The bottom of a frustrated band on an infinite decorated chain of three sites per cell

The operator cᵢ† puts a particle on site i. H is the sum of h over all shifts of the site numbers by multiples of 3. Enclose the lowest one-particle energy E₀ for
  (a) h = (−c₁†c₂ − c₁†c₃ + 2c₁†c₅ − c₂†c₅ − c₃†c₆ + h.c.) − c₁†c₁ + c₂†c₂ − c₃†c₃
  (b) h = (−2c₁†c₂ + c₁†c₃ + c₁†c₅ − 2c₂†c₅ + c₃†c₆ + h.c.) − c₁†c₁
  (c) h = (c₁†c₂ − c₁†c₃ + c₁†c₅ + c₂†c₅ + c₃†c₆ + h.c.) + c₂†c₂ + c₃†c₃
  (d) h = (2c₁†c₂ + c₁†c₃ + 2c₁†c₅ + c₂†c₅ + c₃†c₆ + h.c.) + c₁†c₁ − c₂†c₂

Bounds are rounded outwards (lower ones down, upper ones up). Percentages come from the rounded numbers as printed.

(a) For amplitudes that gain a phase z = exp(ik) per cell, H becomes
  [−1, −1 + 2z, −1]
  [−1 + 2z⁻¹, 1 − z − z⁻¹, 0]
  [−1, 0, −1 − z − z⁻¹]
Making every hopping negative can only lower E₀, as replacing ψ by |ψ| shows. The least ratio Hψ/ψ of any positive ψ is then a lower bound (Barta). With all hoppings negative and z = 1, (8, 7, 6) goes to (−35, −31, −26), so E₀ ≥ −31/7 ≥ −4.43.

With the true signs, and x = cos k in [−1, 1], the leading minors of H + 3.5 are
  2.5
  −x + 6.25 ≥ 5.25, least at x = 1
  2x² − 13x + 11.125 ≥ 0.125, least at x = 1
The last is never negative and the others are positive, so by Sylvester's criterion E₀ ≥ −3.5. But det(H + 3.4) = 1.6x² − 11.04x + 8.944 is −0.496 at x = 1, so a level lies below −3.4.

Hence −3.5 ≤ E₀ ≤ −3.4, a gap of 3.3% of the upper bound's depth below the spectrum's mean (at −1/3). Numerically (uncertified) E₀ ≈ −3.4812, so the upper bound has 81% of the slack.

(b) Now H(z) is
  [−1, −2 + z, 1]
  [−2 + z⁻¹, −2z − 2z⁻¹, 0]
  [1, 0, z + z⁻¹]
With all hoppings negative and z = 1, (2, 3, 1) goes to (−12, −18, −4), so E₀ ≥ −6.

With the true signs, the leading minors of H + 4.4 are
  3.4
  −9.6x + 9.96 ≥ 0.36, least at x = 1
  −19.2x² − 18.32x + 39.424 ≥ 1.904, least at x = 1
So E₀ ≥ −4.4. But det(H + 4.3) = −18.4x² − 17.18x + 35.217 is −0.363 at x = 1, so a level lies below −4.3.

Hence −4.4 ≤ E₀ ≤ −4.3, a gap of 2.5% of the upper bound's depth below the spectrum's mean (at −1/3). Numerically E₀ ≈ −4.3166, so the lower bound has 83% of the slack.

(c) Now H(z) is
  [0, 1 + z, −1]
  [1 + z⁻¹, 1 + z + z⁻¹, 0]
  [−1, 0, 1 + z + z⁻¹]
With all hoppings negative and z = 1, (7, 8, 4) goes to (−20, −22, −11), so E₀ ≥ −20/7 ≥ −2.86.

With the true signs, the leading minors of H + 1.7 are
  1.7
  1.4x + 2.59 ≥ 1.19, least at x = −1
  2.8x² + 6.96x + 4.293 ≥ 0.133, least at x = −1
So E₀ ≥ −1.7. But det(H + 1.6) = 2.4x² + 5.44x + 3.016 is −0.024 at x = −1, so a level lies below −1.6.

Hence −1.7 ≤ E₀ ≤ −1.6, a gap of 4.4% of the upper bound's depth below the spectrum's mean (at 2/3). Numerically E₀ ≈ −1.6180, so the lower bound has 82% of the slack.

(d) Now H(z) is
  [1, 2 + 2z, 1]
  [2 + 2z⁻¹, −1 + z + z⁻¹, 0]
  [1, 0, z + z⁻¹]
With all hoppings negative and z = 1, (2, 3, 1) goes to (−11, −17, −4), so E₀ ≥ −17/3 ≥ −5.67.

With the true signs, the leading minors of H + 3.2 are
  4.2
  0.4x + 1.24 ≥ 0.84, least at x = −1
  0.8x² + 1.76x + 1.768 ≥ 0.808, least at x = −1
So E₀ ≥ −3.2. But det(H + 3.1) = 0.4x² − 0.16x − 0.209 is −0.225 at x = 0.2, so a level lies below −3.1.

Hence −3.2 ≤ E₀ ≤ −3.1, a gap of 3.2% of the upper bound's depth below the spectrum's mean (at 0). Numerically E₀ ≈ −3.1111, so the lower bound has 89% of the slack.